The critical coupling of a confined well in three dimensions

(a) A particle in three dimensions is kept in r < 1, with ∂ψ/∂n = −ψ at r = 1. It has H = p² − λv, with ħ = 1 and v = r. Enclose the coupling λ₁ above which it has a negative level with angular momentum ℓ = 1.
(b) As in (a), with ℓ = 2.

Bounds are rounded outwards (lower ones down, upper ones up), and β is rounded up. Gaps and percentages come from the rounded numbers as printed.

(a) Writing ψ = rYf(r), with Y a spherical harmonic, makes f a radial function in 5 dimensions, with ∇²f = f″ + 4f′/r and weight r⁴. The wall sets f′(1) = −2f(1). Let G invert f ↦ −∇²f; here Grⁿ = ((n + 4)/2 − rⁿ⁺²)/((n + 2)(n + 5)). Then 1/λ₁ is the top eigenvalue of the positive Birman–Schwinger operator K = Gv. The trace of K is (Gv)(0) = 5/36, so λ₁ ≥ 36/5 = 7.2.

For f > 0 and g = Kf, −∇²g = vf, so Barta's inequality and the Rayleigh quotient of g give inf f/g ≤ λ₁ ≤ ∫vfg/∫vg². Integrals use ∫rⁿ = 1/(n + 5) with the weight.

With f = 1, vf = r and g = (1/36)h, where h = 5 − 2r³.
  (5 − 2r³)(f/g − 36/5) = 72r³/5 ≥ 0
  ∫vfh = 5/6 − 2/9 = 11/18
  ∫vh² = 25/6 − 20/9 + 1/3 = 41/18
So λ₁ ≥ 36/5 = 7.2 and λ₁ ≤ 36·(11/18)/(41/18) = 396/41 < 9.658537.

With f = 5 − 2r³, vf = 5r − 2r⁴ and g = (1/108)h, where h = 59 − 30r³ + 4r⁶.
  (59 − 30r³ + 4r⁶)(f/g − 73/8) = 13/8 + 231r³/4 − 73r⁶/2 = r³(1 − r)(73/2 + 73r/2 + 73r²/2) + 85r³/4 + 13/8 ≥ 0
  ∫vfh = 295/6 − 268/9 + 20/3 − 8/15 = 2297/90
  ∫vh² = 3481/6 − 1180/3 + 343/3 − 16 + 8/9 = 5149/18
So λ₁ ≥ 73/8 = 9.125 and λ₁ ≤ 108·(2297/90)/(5149/18) < 9.635891.

With f = 59 − 30r³ + 4r⁶, vf = 59r − 30r⁴ + 4r⁷ and g = (1/108)h, where h = 667 − 354r³ + 60r⁶ − 4r⁹.
  (667 − 354r³ + 60r⁶ − 4r⁹)(f/g − 191/20) = 43/20 + 1407r³/10 − 141r⁶ + 191r⁹/5 = r³(1 − r)[r(1 − r)(59/5 + 573r/5 + 382r²/5 + 191r³/5) + 91r + 514/5] + 379r³/10 + 43/20 ≥ 0
  ∫vfh = 39353/6 − 4544 + 4207/3 − 3452/15 + 20 − 16/21 = 224439/70
  ∫vh² = 444889/6 − 157412/3 + 17113 − 47816/15 + 1072/3 − 160/7 + 2/3 = 7546961/210
So λ₁ ≥ 191/20 = 9.55 and λ₁ ≤ 108·(224439/70)/(7546961/210) < 9.635433.

By the trace, K's other eigenvalues are at most 5/36 − 7546961/72718236 ≤ 0.036 = β. This f has ∫vf² = 3481/6 − 1180/3 + 343/3 − 16 + 8/9 = 5149/18, and Temple's inequality for K gives λ₁ ≥ (∫vfg − β∫vf²)/(∫vg² − β∫vfg) = (74813/2520 − 0.036·(5149/18))/(7546961/2449440 − 0.036·(74813/2520)) > 9.635401.

So 9.635401 ≤ λ₁ ≤ 9.635433, a gap of 0.00033% of λ₁ itself. Numerically (uncertified) λ₁ ≈ 9.6354228. On the same scale the lower bounds 7.200000, 7.200000, 9.125000, 9.550000 and 9.635401 miss it by 25%, 25%, 5.3%, 0.89% and 0.00023%, and the upper bounds 9.658537, 9.635891 and 9.635433 by 0.24%, 0.0049% and 0.00011%.

(b) Writing ψ = r²Yf(r), with Y a spherical harmonic, makes f a radial function in 7 dimensions, with ∇²f = f″ + 6f′/r and weight r⁶. The wall sets f′(1) = −3f(1). Let G invert f ↦ −∇²f; here Grⁿ = ((n + 5)/3 − rⁿ⁺²)/((n + 2)(n + 7)). The trace of K is (Gv)(0) = 1/12, so λ₁ ≥ 12.

Integrals use ∫rⁿ = 1/(n + 7) with the weight.

With f = 1, vf = r and g = (1/24)h, where h = 2 − r³.
  (2 − r³)(f/g − 12) = 12r³ ≥ 0
  ∫vfh = 1/4 − 1/11 = 7/44
  ∫vh² = 1/2 − 4/11 + 1/14 = 16/77
So λ₁ ≥ 12 and λ₁ ≤ 24·(7/44)/(16/77) = 147/8 = 18.375.

With f = 2 − r³, vf = 2r − r⁴ and g = (1/132)h, where h = 16 − 11r³ + 2r⁶.
  (16 − 11r³ + 2r⁶)(f/g − 33/2) = 99r³/2 − 33r⁶ = r³(1 − r)(33 + 33r + 33r²) + 33r³/2 ≥ 0
  ∫vfh = 4 − 38/11 + 15/14 − 2/17 = 3925/2618
  ∫vh² = 32 − 32 + 185/14 − 44/17 + 1/5 = 12883/1190
So λ₁ ≥ 33/2 = 16.5 and λ₁ ≤ 132·(3925/2618)/(12883/1190) < 18.2800.

By the trace, K's other eigenvalues are at most 1/12 − 12883/235500 ≤ 0.029 = β. This f has ∫vf² = 1/2 − 4/11 + 1/14 = 16/77, and Temple's inequality for K gives λ₁ ≥ (∫vfg − β∫vf²)/(∫vg² − β∫vfg) = (3925/345576 − 0.029·(16/77))/(12883/20734560 − 0.029·(3925/345576)) > 18.2628.

So 18.2628 ≤ λ₁ ≤ 18.2800, a gap of 0.094% of λ₁ itself. Numerically (uncertified) λ₁ ≈ 18.27616. On the same scale the lower bounds 12.0000, 12.0000, 16.5000 and 18.2628 miss it by 34%, 34%, 9.7% and 0.073%, and the upper bounds 18.3750 and 18.2800 by 0.54% and 0.021%.